Ground-state bootstrap of a double well coupled to three harmonic modes

On the whole of ℝ⁴, with ħ = 1, H = 0.5p_x² + 0.125p_y² + 0.5p_z² + 0.5p_w² + V and
  V = 0.5(x² − 2)² + 0.5(y − x²/2)² + 0.5(z − x)² + 0.25(w − x)².
Bound the ground energy E₀ on both sides.

Bounds, including derived ones, are rounded outwards (lower ones down, upper ones up). Widths and growth factors come from the printed numbers, and keep two significant digits.

Expanded, V = 0.625x⁴ − 0.5x²y − 1.25x² − xz − 0.5xw + 0.5y² + 0.5z² + 0.25w² + 2. The ground state is invariant under (x, z, w) → (−x, −z, −w). The partial derivatives of V are
  V_x = 2.5x³ − xy − 2.5x − z − 0.5w
  V_y = −0.5x² + y
  V_z = −x + z
  V_w = −0.5x + 0.5w
Stationarity, ⟨[H, O]⟩ = 0, gives
  O = xp_x: ⟨p_x²⟩ = 2.5⟨x⁴⟩ − ⟨x²y⟩ − 2.5⟨x²⟩ − ⟨xz⟩ − 0.5⟨xw⟩
  O = yp_y: ⟨p_y²⟩ = −2⟨x²y⟩ + 4⟨y²⟩
  O = zp_z: ⟨p_z²⟩ = −⟨xz⟩ + ⟨z²⟩
  O = wp_w: ⟨p_w²⟩ = −0.5⟨xw⟩ + 0.5⟨w²⟩
  O = p_y: −0.5⟨x²⟩ + ⟨y⟩ = 0
  O = xp_z − zp_x: −2.5⟨x³z⟩ + ⟨xyz⟩ − ⟨x²⟩ + 3.5⟨xz⟩ + ⟨z²⟩ + 0.5⟨zw⟩ = 0
So E₀ = ⟨ε⟩, with ε = 1.875x⁴ − 1.25x²y − 2.5x² − 2xz − xw + y² + z² + 0.5w² + 2.

Every state has ⟨O†O⟩ ≥ 0, and the ground state also has ⟨O†[H, O]⟩ ≥ 0, as O cannot lower its energy. For O = ∂_x + W, with a polynomial W, these are ⟨P⟩ ≥ 0 and ⟨N⟩ ≥ 0, where
  P = xV_x + W² − W_x, N = ½V_xx − 2WV_x + 0.5W_x² + 0.125W_y² + 0.5W_z² + 0.5W_w², and likewise in the other variables, with their own ⟨p²⟩ from above as the first term of P.

From below:
  O = ∂_x + x − 0.5z − 0.3w: P₁ = 2.5x⁴ − x²y − 1.5x² − 2xz − 1.1xw + 0.25z² + 0.3zw + 0.09w² − 1
  O = ∂_y + 1.9y − 0.9x²: P₂ = 0.81x⁴ − 5.42x²y + 7.61y² − 1.9
  O = ∂_z − 0.5x + 0.8z − 0.1w: P₃ = 0.25x² − 1.8xz + 0.1xw + 1.64z² − 0.16zw + 0.01w² − 0.8
  O = ∂_w − 0.3x − 0.1z + 0.6w: P₄ = 0.09x² + 0.06xz − 0.86xw + 0.01z² − 0.12zw + 0.86w² − 0.6
  ε − 0.5P₁ − 0.125P₂ − 0.5P₃ − 0.5P₄ = 0.52375x⁴ − 0.0725x²y − 1.92x² − 0.13xz − 0.07xw + 0.04875y² + 0.05z² − 0.01zw + 0.02w² + 3.4375
This equals 1.2 + Σ vᵀGv, where the positive pivots of G's Gaussian elimination show that it is a sum of squares:
  v = (y, x², 1), G = [0.04875, −0.03625, 0; −0.03625, 0.52375, −1.047; 0, −1.047, 2.2375], pivots ≈ 0.049, 0.50, 0.031
  v = (w, z, x), G = [0.02, −0.005, −0.035; −0.005, 0.05, −0.065; −0.035, −0.065, 0.174], pivots ≈ 0.020, 0.049, 0.0012
Hence E₀ ≥ 1.2.

Give weight 1 to x and weight 2 to y, z, w and each momentum. Both conditions, for all O up to a total weight, and stationarity, for products of two such O, form a semidefinite program in the moments. Its least and greatest ⟨H⟩ bound E₀, and its duals are checked exactly. The width between the bounds is relative to the zero-point energy, E₀ − min V ≈ 2.55.

constraints | free moments | lower | upper | width | seconds
⟨V⟩ with position moments only | 10 | 0 | none | — | 0.01
weight 2, without ⟨O†[H, O]⟩ ≥ 0 | 8 | 1.44 | none | — | 0.02
weight 2 (10 operators) | 8 | 1.44 | 2.97 | 0.60 | 0.03
weight 3 (18 operators) | 24 | 2.40 | 2.94 | 0.21 | 0.06
weight 4 (54 operators) | 66 | 2.5516 | 2.577 | 0.010 | 0.9
weight 5 (90 operators) | 176 | 2.552798 | 2.55384 | 4.1×10⁻⁴ | 10

Trial states give E₀ ≤ 2.66 (Hartree product) and E₀ ≤ 2.552864 (26 oscillator states a variable). The bootstrap's upper bound passes the first at weight 4.

With constraints left out at weight 4, each bound's distance from the opposite end of the best interval, [2.552798, 2.552864], grows by the factor in brackets:

restriction | lower | upper
momenta appear in no product | 2.27 (×220) | 2.93 (×16)
⟨O†O⟩ only without momenta | 2.19 (×290) | 2.596 (×1.8)
⟨O†[H, O]⟩ ≥ 0 only to weight 3, stationarity kept | 2.45 (×81) | 2.89 (×14)
no O of weight 4 acts on x | 2.44 (×89) | 2.94 (×16)
no O of weight 4 acts on z | 2.5450 (×6.2) | 2.583 (×1.2)

The same constraints bound other means. The further columns are uncertified.

mean of | certified at weight 4 | a loose optimum at weight 2, without ⟨O†[H, O]⟩ ≥ 0 | Hartree product state
y | [0.697, 0.741] | 1.01 | 0.77
x² | [1.395, 1.481] | 2.013 | 1.55
y² | [0.774, 0.833] | 1.26 | 0.85
z² | [1.64, 1.79] | 2.13 | 1.86
w² | [1.80, 1.98] | 2.24 | 2.06
x²y² | [1.24, 1.40] | not fixed | 1.32
zw | [1.11, 1.28] | 1.58 | 1.36
y²w² | [1.53, 1.78] | not fixed | 1.75
x⁴ | [3.00, 3.26] | 4.051 | 3.39

The loose optimum has ⟨x⁴⟩/⟨x²⟩² = 1.00, as if |x| took a single value, while the true ratio is in [1.36, 1.68]. O = x + 0.58z + 0.59w + 0.17xy − 0.13x³ has zero mean, ⟨O[H, O]⟩ ≤ 0.5894 and ⟨O²⟩ ≥ 5.4133, so E₁ − E₀ ≤ 0.109 (diagonalization gives 0.066). The variance of w is at least 1.8, so the dipole sum rule makes its polarizability at least 4 × 1.8² ≥ 12.960.